Quantum free energy of a double well with a promoting mode at T = 1

With ħ and Boltzmann's constant 1, H = (p_x² + p_y²)/2 + V on the whole plane, and V = −2x² + 2y² + (1/2)(x² − (1/2)y)² + (1/8)x⁴. Bound F = −T ln Z, where Z = tr e^(−H/T).

Bounds are rounded outwards (lower ones down, upper ones up), and the gaps between them come from the printed numbers, unless stated otherwise.

Expanded, V = (5/8)x⁴ − (1/2)x²y − 2x² + (17/8)y².

Take a Gaussian state centred at (0, 1/9) with covariances [7/9, 0; 0, 1/3] in position and [7/6, 0; 0, 4/3] in momentum. By Wick, ⟨x⁴⟩ = 49/27, ⟨x²y⟩ = 7/81, ⟨x²⟩ = 7/9 and ⟨y²⟩ = 28/81, so ⟨H⟩ = 5/4 + 245/216 − 7/162 − 14/9 + 119/162 = 985/648. The covariances' product has eigenvalues (n + ½)² = 4/9, 49/54, and those Bose occupations give the entropy S = Σ[(n + 1)ln(n + 1) − n ln n] ≈ 1.3796. Any state has ⟨H⟩ − TS ≥ F (Gibbs–Bogoliubov), so F ≤ 0.1405.

Oscillator states |n,m⟩ of frequencies 7/6 and 2 about (0, 1/6) have ⟨H⟩ ≈ 0.68878n² − 0.51361n + 2.0625m + 0.83348, whose lowest values are 0.833, 1.009, 2.561, 2.896, 3.071, 4.624. By Peierls's inequality their Boltzmann factors sum to at most Z, so all those with n, m ≤ 17 together give F ≤ −0.0088.

From below, V = (1/4)x² + 2y² − (7/8)y − 65/32 + P with P = (1/2)(x² − (1/2)y − 7/4)² + (1/8)(x² − 2)² ≥ 0. Dropping P lowers every level, and leaves a harmonic well with floor −1089/512 at (0, 7/32) and ω² = 1/2, 4. The floor plus Σ T ln(2 sinh(ω/2T)), about −2.1270 − 0.3258 + 0.8546, gives F ≥ −1.5982.

Golden–Thompson, tr e^(A+B) ≤ tr e^A e^B, puts F above its classical value: Z ≤ (T/2π) ∫e^(−V/T). The first factor is 0.159155, and interval arithmetic puts the integral at most 13.0796, so F ≥ −0.7332.

Jensen's inequality for paths about their centroid (Feynman–Hibbs) smears V with variance 1/(12T) = 1/12 into (5/8)x⁴ − (1/2)x²y − (27/16)x² + (17/8)y² − (1/24)y + 3/128. The same formula then bounds Z from below, with an integral of at least 8.583, so F ≤ −0.3119.

Another split, picked for its gap in a larger basis, is V = 3x² + 2y² − 2y − 10 + P with P = (1/2)(x² − (1/2)y − 4)² + (1/8)(x² − 4)². Now keep P, and let Π project on the harmonic well's states of few quanta. The levels of ΠHΠ bound F from above. Replacing P by the smaller PΠ(ΠPΠ)⁻¹ΠP (Bazley–Fox) bounds it from below, and changes only finitely many harmonic levels, so the rest sum exactly. Gaps are relative to the estimated mean energy above V's minimum, Δ ≈ 2.76.
quanta | states | F ≥ | F ≤ | gap/Δ | time
1 | 3 | −5.226 | 1.036 | 227% | <0.01 s
2 | 6 | −3.455 | 0.436 | 141% | <0.01 s
4 | 15 | −0.783 | −0.191 | 21% | <0.01 s
6 | 28 | −0.353 | −0.328 | 0.91% | <0.01 s
8 | 45 | −0.3396 | −0.3356 | 0.14% | 0.01 s
12 | 91 | −0.338610 | −0.338521 | 0.0032% | 0.03 s
16 | 153 | −0.3385935 | −0.3385913 | 8.0×10⁻⁵% | 0.07 s
22 | 276 | −0.3385932 | −0.3385931 | 3.6×10⁻⁶% | 0.3 s
With 28 states the first levels lie in [0.430, 0.435], [0.786, 0.792], [2.229, 2.240], [2.66, 2.70], [2.78, 2.82], [3.99, 4.13]. With the first split, 45 states would leave an unrounded gap of 5.8% of Δ. That split's harmonic bound beats the first row's lower bound.

These are the bounds on F over a range of temperatures, with each simple method's parameters chosen anew.
T | harmonic: F ≥ | classical: F ≥ | 276 states | Gaussian: F ≤ | Peierls: F ≤ | Hibbs: F ≤
2 | −3.908 | −2.493 | [−2.279, −2.278] | −1.692 | −1.905 | −2.273
1 | −1.599 | −0.734 | [−0.339, −0.338] | 0.141 | −0.008 | −0.311
1/2 | −0.884 | −0.492 | [0.215, 0.216] | 0.606 | 0.528 | 0.342
1/4 | −0.674 | −0.728 | [0.377, 0.378] | 0.644 | 0.658 | 0.813